An electron in a layer with an electric field: Temple and Lehmann bounds

In effective atomic units, H = −½ d²/dz² + 0.1z acts in the 1D continuum region 0 < z < 6, with ψ = 0 on both walls. The electric force is 0.1, towards the left wall. Enclose E, the lowest level.

Bounds, including intermediate ones, are rounded outwards (lower ones down, upper ones up). Gaps and percentages come from the printed numbers.

If E < ρ ≤ E₂, the second level, then (H − E)(H − ρ) ≥ 0. That gives Temple's E ≥ ⟨H⟩ − variance/(ρ − ⟨H⟩) whenever ⟨H⟩ < ρ. Since 0.1z ≥ 0, and the second level without it is at least 0.5483, E₂ ≥ 0.5483. Rounding down, take ρ = 0.54.

Put z = 6x and write ψ = f(x). On 0 < x < 1,
  Hf = [−5f″ + 216x f]/360.
The measure is dx, and f needs f(0) = 0 and f(1) = 0. The first four basis functions are
  f₁ = x − x²,  Hf₁ = 1/36 + (3/5)x² − (3/5)x³
  f₂ = x² − x³,  Hf₂ = −1/36 + (1/12)x + (3/5)x³ − (3/5)x⁴
  f₃ = x³ − x⁴,  Hf₃ = −(1/12)x + (1/6)x² + (3/5)x⁴ − (3/5)x⁵
  f₄ = x⁴ − x⁵,  Hf₄ = −(1/6)x² + (5/18)x³ + (3/5)x⁵ − (3/5)x⁶
i, j | ⟨fᵢ, fⱼ⟩ | ⟨fᵢ, Hfⱼ⟩ | ⟨Hfᵢ, Hfⱼ⟩
1, 1 | 1/30 | 79/5400 | 7913/1134000
1, 2 | 1/60 | 607/75600 | 2029/453600
2, 2 | 1/105 | 41/7560 | 877/226800
1, 3 | 1/105 | 5/1008 | 1453/453600
2, 3 | 1/168 | 19/5040 | 3539/1134000
3, 3 | 1/252 | 1/350 | 739/259875
1, 4 | 1/168 | 5/1512 | 5483/2268000
2, 4 | 1/252 | 103/37800 | 64619/24948000
3, 4 | 1/360 | 611/277200 | 4013/1559250
4, 4 | 1/495 | 1117/623700 | 40409/16216200

Alone, f₁ has ⟨H⟩ = 79/180 ≈ 0.439 and variance 0.01672. Subtracting 0.01672/0.101 ≈ 0.166 gives E ≥ 0.273.
The 2×2 secular equation 75600ε² − 99960ε + 28337 = 0 has roots 0.41164 and 0.91060 (rounded up), so E ≤ 0.41164. Lehmann's vector, which maximizes the Temple bound, is near
  f = 2f₁ − f₂ = 2x − 3x² + x³,
  Hf = 1/12 − (1/12)x + (6/5)x² − (9/5)x³ + (3/5)x⁴,
with ⟨H⟩ = 401/960 ≈ 0.4177 and variance 0.007777. Subtracting 0.007777/0.1223 ≈ 0.0636 gives E ≥ 0.3541.
The 3×3 secular equation 54000ε³ − 164100ε² + 141760ε − 34307 = 0 has roots 0.41143, 0.88746 and 1.7401 (rounded up), so E ≤ 0.41143. Lehmann's vector is near
  f = 2f₁ − f₃ = 2x − 2x² − x³ + x⁴,
  Hf = 1/18 + (1/12)x + (31/30)x² − (6/5)x³ − (3/5)x⁴ + (3/5)x⁵,
with ⟨H⟩ = 157/375 ≈ 0.41867 and variance 0.00557802. Subtracting 0.00557802/0.12133 ≈ 0.0460 gives E ≥ 0.3726.
The 4×4 secular equation ε⁴ − 6.088889ε³ + 11.79832ε² − 8.462227ε + 1.877150 ≈ 0 has roots 0.40971, 0.86023, 1.7171 and 3.1020 (rounded up), so E ≤ 0.40971. Lehmann's vector is near
  f = 6f₁ + 5f₂ − 21f₃ + 12f₄ = 6x − x² − 26x³ + 33x⁴ − 12x⁵,
  Hf = 1/36 + (13/6)x − (19/10)x² + (41/15)x³ − (78/5)x⁴ + (99/5)x⁵ − (36/5)x⁶,
with ⟨H⟩ = 32483/79245 ≈ 0.409906 and variance 3.766e-4. Subtracting 3.766e-4/0.1301 ≈ 0.002895 gives E ≥ 0.40701.

More polynomials close the gap, which is given relative to Δ = E₂ − E ≈ 0.446:
functions | Ritz upper | Temple with Ritz's vector | Lehmann lower | gap/Δ | seconds
1 | 0.44 | 0.27 | 0.27 | 0.38 | 0.002
2 | 0.412 | 0.336 | 0.356 | 0.13 | 0.003
3 | 0.412 | 0.345 | 0.374 | 0.085 | 0.004
4 | 0.4098 | 0.4049 | 0.4072 | 0.0058 | 0.004
6 | 0.409624 | 0.409459 | 0.409551 | 1.6e-4 | 0.007
8 | 0.409622896 | 0.409622741 | 0.409622840 | 1.3e-7 | 0.01
11 | 0.4096228953327 | 0.4096228953163 | 0.4096228953279 | 1.1e-11 | 0.02

The lower bound that each floor gives, with four functions (the last is min Hψ/ψ for a polynomial with one node):
floor | ρ | Lehmann
potential's minimum | 0.5483 | 0.40744
local energy | 0.855 | 0.40960
At ρ = 0.54, raising the lower bound from 0.4072 to 0.4096228953279 closes 93% of the 4-function gap.

The lowest level of H + gz is concave in g, with slope ⟨z⟩. Local-energy bounds put it above 0.4120896 at g = 0.001, above 0.4071515 at g = −0.001 and below 0.4096229 at g = 0. The two chords give 2.4667 ≤ ⟨z⟩ ≤ 2.4714.